Density-matrix bounds for cyanodiazene (HNNCN) as the N1–N2 bond stretches, (8e, 8o)

The model geometry is planar Cs, with these bond lengths in Å: N1–N2 1.20; C–N2 1.36; C–N3 1.16; N1–H 1.03. Angles: N2–C–N3 180°, C–N2–N1 122°, H–N1–N2 107°. Dihedral: C–N2–N1–H 180°. From there N1–N2 is set to r = 1, 1.2, 1.4, 1.7, 2, 2.4 and 3 Å, the pieces moving rigidly. At each point H is the Coulomb Hamiltonian of 8 electrons in the 8 natural orbitals of a ¹A′ CASSCF/cc-pVDZ solution, with 10 inner orbitals (9 a′, 1 a″) kept full. This finite model is defined by its integrals in double precision, and its lower bounds say nothing about the continuum.

Orbitals at 1.2 Å (Cs labels; main atomic weights):
1 (a′): σ(C–N2); N2 2p 49%, C 2p 26%
2 (a′): σ(N1–N2); N1 2p 45%, N2 2p 39%
3 (a′): σ(N1–H); N1 2p 54%, H 1s 32%
4 (a″): π(N1–N2); N2 2p 50%, N1 2p 47%
5 (a″): π*(N1–N2); N1 2p 52%, N2 2p 45%
6 (a′): σ*(N1–H, N1–N2); H 1s 39%, N1 2s 22%, N1 2p 17%
7 (a′): σ*(N1–H, N1–N2); N1 2p 38%, N2 2s 19%, H 1s 16%
8 (a′): σ*(C–N2); N2 2p 39%, C 2s 26%, C 2p 16%

E(r) is H's lowest singlet eigenvalue, in millihartree (mEh) from −201.715 hartree. The correlation energy will mean its depth below the restricted Hartree–Fock solution of H that is reached from Φ, the closed-shell determinant of these orbitals with most weight in that state. How do the lower bounds hold up along this path, and do MP2 or coupled cluster fall below them?

Energy bounds are rounded outwards (lower ones down, upper ones up), and MP2, CCSD and CCSD(T) energies towards E. The bounds' gaps, and the percentages that follow, come from the printed numbers.

⟨H⟩ is linear in the one- and two-electron density matrices (the moments), so its minimum under conditions that every state obeys is a lower bound, here certified in interval arithmetic. The minimizing moments are called the optimum. With annihilators a, occupations n = a†a and their total N, ⟨B†B⟩ ≥ 0 for any linear combination B of monomials aa (D), a†a† (Q) or a†a (G). For aaa (T1) or a†aa (T2), the three-electron terms cancel in ⟨B†B + BB†⟩ ≥ 0. The moments are spin-invariant, and obey the sum rules ⟨X(N − 8)⟩ = ⟨XS_z⟩ = 0 for X = 1 or a†a.

Full CI gives the trial state Ψ (¹A′), which is numerically exact, so the gaps below are the lower bounds' own slack.
r | natural occupations | weight of Φ | correlation energy | E ≤
1 Å | 1.99 1.98 1.98 1.96 0.04 0.02 0.02 0.01 | 0.96 | 99.8 | 30.080
1.2 Å | 1.98 1.98 1.98 1.93 0.07 0.02 0.02 0.02 | 0.94 | 125 | −124.951
1.4 Å | 1.98 1.98 1.96 1.87 0.13 0.04 0.02 0.02 | 0.90 | 156 | −110.755
1.7 Å | 1.98 1.97 1.90 1.70 0.30 0.10 0.02 0.02 | 0.79 | 214 | −34.276
2 Å | 1.98 1.97 1.71 1.42 0.58 0.29 0.03 0.02 | 0.60 | 243 | 15.215
2.4 Å | 1.98 1.97 1.34 1.13 0.87 0.66 0.03 0.02 | 0.33 | 235 | 27.850
3 Å | 1.98 1.97 1.12 1.03 0.97 0.88 0.03 0.02 | 0.22 | 236 | 27.517

Lower bounds, with each gap as a share of the correlation energy:
r | DQ | DQG | DQG+T1 | DQG+T1+T2
1 Å | −397 (428%) | 19.29 (11%) | 27.62 (2.5%) | 29.870 (0.21%)
1.2 Å | −849 (579%) | −135.53 (8.5%) | −127.92 (2.4%) | −125.330 (0.30%)
1.4 Å | −1451 (859%) | −123.15 (7.9%) | −114.92 (2.7%) | −111.482 (0.47%)
1.7 Å | −2034 (934%) | −51.39 (8.0%) | −40.09 (2.7%) | −35.950 (0.78%)
2 Å | −2396 (992%) | −0.74 (6.6%) | 10.13 (2.1%) | 13.281 (0.80%)
2.4 Å | −2729 (1173%) | 16.75 (4.7%) | 25.974 (0.80%) | 27.290 (0.24%)
3 Å | −3085 (1319%) | 21.74 (2.4%) | 26.864 (0.28%) | 27.465 (0.022%)
mean seconds | 0.1 | 0.2 | 0.5 | 4.0

Next is the DQG optimum, uncertified. An eigenvalue is the least value of a condition's mean square over B with coefficients of norm 1 (– if above −10⁻⁵).
r | DQG gap | largest difference from Ψ's occupations | T1 eigenvalue | T2 eigenvalue | gap closed by T1
1 Å | 10.79 | 0.0056 | −0.0042 | −0.0067 | 77%
1.2 Å | 10.579 | 0.0094 | −0.0041 | −0.0065 | 72%
1.4 Å | 12.395 | 0.016 | −0.0058 | −0.0098 | 66%
1.7 Å | 17.114 | 0.012 | −0.014 | −0.024 | 66%
2 Å | 15.955 | 0.044 | −0.021 | −0.033 | 68%
2.4 Å | 11.10 | 0.059 | −0.048 | −0.082 | 83%
3 Å | 5.777 | 0.062 | −0.043 | −0.073 | 89%

At 1.2 Å, Ψ has the leading weights |22220000⟩ 0.936, |22202000⟩ 0.027, |21211100⟩ 0.0040 (digits are occupations of that point's natural orbitals, in order). The DQG optimum violates T2, for example on orbitals 2 [σ(N1–N2)], 3 [σ(N1–H)] and 7 [σ*(N1–H, N1–N2)]. Take B₁ = a†₂↓a₇↑a₃↑ and B₂ = a†₃↓a₇↑a₃↑ (braces are anticommutators).
rounded mean of | Ψ | DQG
{B₁†, B₁} = (1−n₂↓)n₃↑n₇↑ + n₂↓(1−n₃↑)(1−n₇↑) = n₂↓ − n₂↓n₃↑ − n₂↓n₇↑ + n₃↑n₇↑ | 0.0069 | 0.0045
{B₂†, B₂} = n₃↑(1−n₃↓)n₇↑ + (1−n₃↑)n₃↓(1−n₇↑) | 0.0021 | 0.0004
{B₁†, B₂} = −[n₃↑n₇↑ − (1−n₃↑)(1−n₇↑)]a†₃↓a₂↓ = (1 − n₃↑ − n₇↑)a†₃↓a₂↓ | −0.0026 | −0.0032
In the last column the cross term's size exceeds the Cauchy–Schwarz limit √(0.0045×0.0004) = 0.0013. For B = B₁ + 2B₂, ⟨B†B + BB†⟩ = 0.0045 + 4×0.0004 − 4×0.0032 = −0.0067, against 0.0049 in Ψ. Alone, this 2×2 block gives E ≥ −135.47, closing 0.6% of the gap.

That optimum also violates T1, for example on orbitals 3 [σ(N1–H)] and 6, 7 [σ*(N1–H, N1–N2)]. Take B₁ = a₇↓a₇↑a₃↑ and B₂ = a₇↑a₆↓a₃↑.
rounded mean of | Ψ | DQG
{B₁†, B₁} = n₃↑n₇↑n₇↓ + (1−n₃↑)(1−n₇↑)(1−n₇↓) = 1 − n₃↑ − n₇↑ − n₇↓ + n₃↑n₇↑ + n₃↑n₇↓ + n₇↑n₇↓ | 0.0063 | 0.0042
{B₂†, B₂} = n₃↑n₆↓n₇↑ + (1−n₃↑)(1−n₆↓)(1−n₇↑) | 0.0031 | 0.0019
{B₁†, B₂} = −[n₃↑n₇↑ − (1−n₃↑)(1−n₇↑)]a†₇↓a₆↓ = (1 − n₃↑ − n₇↑)a†₇↓a₆↓ | −0.0033 | −0.0038
In the last column the cross term's size exceeds the Cauchy–Schwarz limit √(0.0042×0.0019) = 0.0028. For B = B₁ + B₂, ⟨B†B + BB†⟩ = 0.0042 + 0.0019 − 2×0.0038 = −0.0015, against 0.0028 in Ψ. Alone, this 2×2 block gives E ≥ −135.49, closing 0.4% of the gap.

At 1.7 Å, where the DQG gap is largest in mEh, Ψ has the leading weights |22220000⟩ 0.792, |22202000⟩ 0.120, |22111100⟩ 0.030. The DQG optimum violates T2, for example on orbitals 3 [σ(N1–N2)], 5 [π*(N1–N2)] and 6 [σ*(N1–N2)]. Take B₁ = a†₃↓a₆↑a₃↑ and B₂ = a†₅↓a₆↑a₅↑.
rounded mean of | Ψ | DQG
{B₁†, B₁} = n₃↑(1−n₃↓)n₆↑ + (1−n₃↑)n₃↓(1−n₆↑) = n₃↓ − n₃↑n₃↓ + n₃↑n₆↑ − n₃↓n₆↑ | 0.010 | 0.005
{B₂†, B₂} = n₅↑(1−n₅↓)n₆↑ + (1−n₅↑)n₅↓(1−n₆↑) | 0.004 | −0.001
{B₁†, B₂} = [n₆↑ + (1−n₆↑)]a†₃↑a†₅↓a₅↑a₃↓ = a†₃↑a†₅↓a₅↑a₃↓ | 0.004 | 0.009
The last column's −0.001 for B₂ is already impossible, and the cross term makes it worse. For B = B₁ − B₂, ⟨B†B + BB†⟩ = 0.005 − 0.001 − 2×0.009 = −0.014, against 0.006 in Ψ. Alone, this 2×2 block gives E ≥ −51.13, closing 1.5% of the gap.

That optimum also violates T1, for example on orbitals 3 [σ(N1–N2)], 4 [π(N1–N2)] and 5 [π*(N1–N2)]. Take B₁ = a₅↑a₄↑a₃↓ and B₂ = a₅↓a₄↑a₃↑.
rounded mean of | Ψ | DQG
{B₁†, B₁} = n₃↓n₄↑n₅↑ + (1−n₃↓)(1−n₄↑)(1−n₅↑) = 1 − n₃↓ − n₄↑ − n₅↑ + n₃↓n₄↑ + n₃↓n₅↑ + n₄↑n₅↑ | 0.010 | 0.006
{B₂†, B₂} = n₃↑n₄↑n₅↓ + (1−n₃↑)(1−n₄↑)(1−n₅↓) | 0.004 | −0.002
{B₁†, B₂} = [n₄↑ + (1−n₄↑)]a†₃↓a†₅↑a₅↓a₃↑ = a†₃↓a†₅↑a₅↓a₃↑ | 0.004 | 0.009
The last column's −0.002 for B₂ is already impossible, and the cross term makes it worse. For B = B₁ − B₂, ⟨B†B + BB†⟩ = 0.006 − 0.002 − 2×0.009 = −0.014, against 0.006 in Ψ. Alone, this 2×2 block gives E ≥ −51.19, closing 1.2% of the gap.

At 3 Å, Ψ has the leading weights |22111100⟩ 0.235, |22220000⟩ 0.222, |22202000⟩ 0.204. The DQG optimum violates T1, for example on orbitals 3 [σ(N1–N2)], 4 [π(N1–N2)], 5 [π*(N1–N2)] and 6 [σ*(N1–N2)]. Take B₁ = a₅↓a₅↑a₃↑ and B₂ = a₆↓a₅↑a₄↑.
rounded mean of | Ψ | DQG
{B₁†, B₁} = n₃↑n₅↑n₅↓ + (1−n₃↑)(1−n₅↑)(1−n₅↓) = 1 − n₃↑ − n₅↑ − n₅↓ + n₃↑n₅↑ + n₃↑n₅↓ + n₅↑n₅↓ | 0.374 | 0.490
{B₂†, B₂} = n₄↑n₅↑n₆↓ + (1−n₄↑)(1−n₅↑)(1−n₆↓) | 0.161 | 0.048
{B₁†, B₂} = [n₅↑ + (1−n₅↑)]a†₃↑a†₅↓a₆↓a₄↑ = a†₃↑a†₅↓a₆↓a₄↑ | 0.245 | 0.199
In the last column the cross term's size exceeds the Cauchy–Schwarz limit √(0.490×0.048) = 0.153. For B = B₁ − 2B₂, ⟨B†B + BB†⟩ = 0.490 + 4×0.048 − 4×0.199 = −0.114, against 0.038 in Ψ. Alone, this 2×2 block gives E ≥ 21.83, closing 1.6% of the gap.

MP2, CCSD (iterated from the CISD amplitudes) and CCSD(T) are floating-point values for the same H, on the restricted Hartree–Fock solution that Φ relaxes to. A value below a lower bound is marked with the first rung that shows it. A – means that the method was not run, the reference being too poor, or did not converge. Unmarked values lie above E.
r | HOMO–LUMO gap (hartree) | MP2 | CCSD | CCSD(T)
1 Å | 1.04 | 49.4 | 30.44 | 30.261
1.2 Å | 0.79 | −103.8 | −124.17 | −124.43
1.4 Å | 0.60 | −89.4 | −108.87 | −109.32
1.7 Å | 0.42 | −20.1 | −28.9 | −29.6
2 Å | 0.38 | 203.2 | 30.1 | −78.7 < DQG
2.4 Å | 0.40 | 233.3 | – | –
3 Å | 0.42 | 235.7 | – | –
CCSD(T) is below this H's exact energy at 2 Å, by at least 13.281 − (−78.7) = 91.981 mEh (38% of the correlation energy).

One point's lower bound and another's upper bound enclose E(3 Å) − E(1.2 Å), which the trial energies put at 152.468.
conditions | at least | at most | width over that
DQG | 21.74 − (−124.951) = 146.691 | 27.517 − (−135.53) = 163.047 | 11%
DQG+T1 | 26.864 − (−124.951) = 151.815 | 27.517 − (−127.92) = 155.437 | 2.4%
DQG+T1+T2 | 27.465 − (−124.951) = 152.416 | 27.517 − (−125.330) = 152.847 | 0.28%
DQG proves that 1.2 Å is the lowest of these points in this orbital space, whereas DQ cannot rule out 1 Å, 1.4 Å, 1.7 Å, 2 Å, 2.4 Å or 3 Å.